A spin glass with unequal bonds on the honeycomb lattice, repeating every 32 sites

The infinite honeycomb lattice consists of the integer points (x, y) with x − y not divisible by 3, with metric R² = x² + xy + y². Spins σ = ±1 have H = −Σ J σσ′, with bonds on the pairs at R² = 1. The couplings have periods (4,4) and (−4,8). A cell's sites are a (1,0), b (0,1), c (2,1), d (0,2), e (1,2), f (3,2), g (−1,3), h (1,3), i (2,3), j (4,3), k (−1,4), l (0,4), m (2,4), n (3,4), o (−2,5), p (0,5), q (1,5), r (3,5), s (−2,6), t (−1,6), u (1,6), v (2,6), w (−3,7), x (−1,7), y (0,7), z (2,7), A (−2,8), B (0,8), C (1,8), D (−1,9), F (1,9), G (0,10). Two letters name a bond, which may cross into the next cell. Unless listed, J = 1.

Sample 1: J = −1 on aw, gz, kl, pq; J = −2 on gk, os, rv, tx; J = 2 on fD, qu, uv, xy, xA, yB, BD, FG; J = −3 on bd, nr, zC; J = 3 on aA, ko, oF, sw, uy.
Sample 2: J = −1 on ab, cA, yB, BC, CF; J = −2 on hi, im; J = 2 on br, ce, dg, eh, gz, jG, mq, nr, qu, st, uv, zC; J = −3 on fi, mn, pt, tx; J = 3 on aA, fD, uy, vz, xA.
Sample 3: J = −1 on aw, de, eh, gk, nr, os, uy; J = −2 on pt; J = 2 on hi, ko, tx, vz, BD; J = −3 on gz, mn, CF; J = 3 on ab, br, ce, fD, fG, hl, im, jw, kl, qu, sw, zC.
Sample 4: J = −1 on aA, eh, ko, mq, nr, rv, st, tx, vz, yB; J = −2 on fG, pt, sw, uy, BC; J = 2 on ab, bd, ce, de, gz, jw, xy, CF; J = −3 on kl, mn, pq; J = 3 on aw, fi, gk, jn.

Bound each sample's ground-state energy per cell, E₀, over all configurations of the infinite lattice.

Per cell, E = −S + 2W, where S is the sum of the strengths |J|, and W is that sum over the broken (positive) terms. A loop with a negative product of J is frustrated: it must break a bond. If such loops are weighted so that those through each term add to at most its strength, their total weight is at most W. Those tried here repeat no letter, and loops must close in the infinite lattice.

Sample 1 has S = 76. Its shortest candidates have 6 terms (abdecA, bdgzvr, gkoFCz, himqpl, jwsoFG, uvzCBy), and the best weights give W ≥ 5. Breaking ab, gz, hi, jw, vz in every cell would pay for these, but gives cehlpqmifD no break. Allowing up to 10, 12, 14 terms (32, 52, 160 candidates) gives 5, 5, 6.
The certificate puts weight 1 on abdecA, gkoFCz, himqpl, jwsoFG, uvzCBy, bdgkoFGfDByuvr. So E₀ ≥ −76 + 2·6 = −64.
Setting σ = +1 only on d, g, l, p, r, s, t, w, z breaks br, de, gz, hl, jw, vz, so W = 6 and E₀ = −64. The shortest loops proved 83% of W. A ground state can break terms with spare strength only at zero density, and here these are aw, aA, bd, cD, eh, fi, fD, jn, kl, ko, mn, nr, os, pt, qu, rv, st, sw, tx, uy, xy, xA, zC, BD.

Sample 2 has S = 80. Its shortest candidates have 6 terms (abrnjw, awstxA, fimnjG, gkoFCz, klptso, mnrvuq), and the best weights give W ≥ 4. Breaking jn, ko, rv, sw in every cell would pay for these, but gives awjGFostxA no break. Allowing up to 10 terms (30 candidates) gives 5.
The certificate puts weight 1 on awstxA, fimnjG, gkoFCz, mnrvuq, bdgzvuqmnr. So E₀ ≥ −80 + 2·5 = −70.
Setting σ = +1 only on a, i, n, o, s, t, w, B, D, F, G, and reversing all spins with each step of (−4,8), breaks aw, jn, ko, nr, so W = 5 and E₀ = −70. The shortest loops proved 80% of W.

Sample 3 has S = 84. Its shortest candidates have 6 terms (abdecA, awstxA, bdgzvr, cehifD, dehlkg, fDBCFG, fimnjG, gkoFCz, jwsoFG, uvzCBy), and the best weights give W ≥ 5.
The certificate puts weight 1 on awstxA, bdgzvr, cehifD, gkoFCz, uvzCBy. So E₀ ≥ −84 + 2·5 = −74.
Setting σ = −1 only on a, b, d, h, i, k, l, m, o, p, q, r, u, v, z, C breaks aA, dg, fi, oF, BC, so W = 5 and E₀ = −74.

Sample 4 has S = 75. Its shortest candidates have 6 terms (abdecA, abrnjw, cAxyBD, cehifD, gkoFCz, jwsoFG), and the best weights give W ≥ 4.
The certificate puts weight 1 on abdecA, abrnjw, cehifD, gkoFCz. So E₀ ≥ −75 + 2·4 = −67.
Setting σ = −1 only on b, c, d, e, g, j, k, n, q, t, u, v, w, B, D, and reversing all spins with each step of (4,4) or (−4,8), breaks ab, cD, oF, so W = 4 and E₀ = −67.

All this took 0.4 s, with the cell's loops already listed.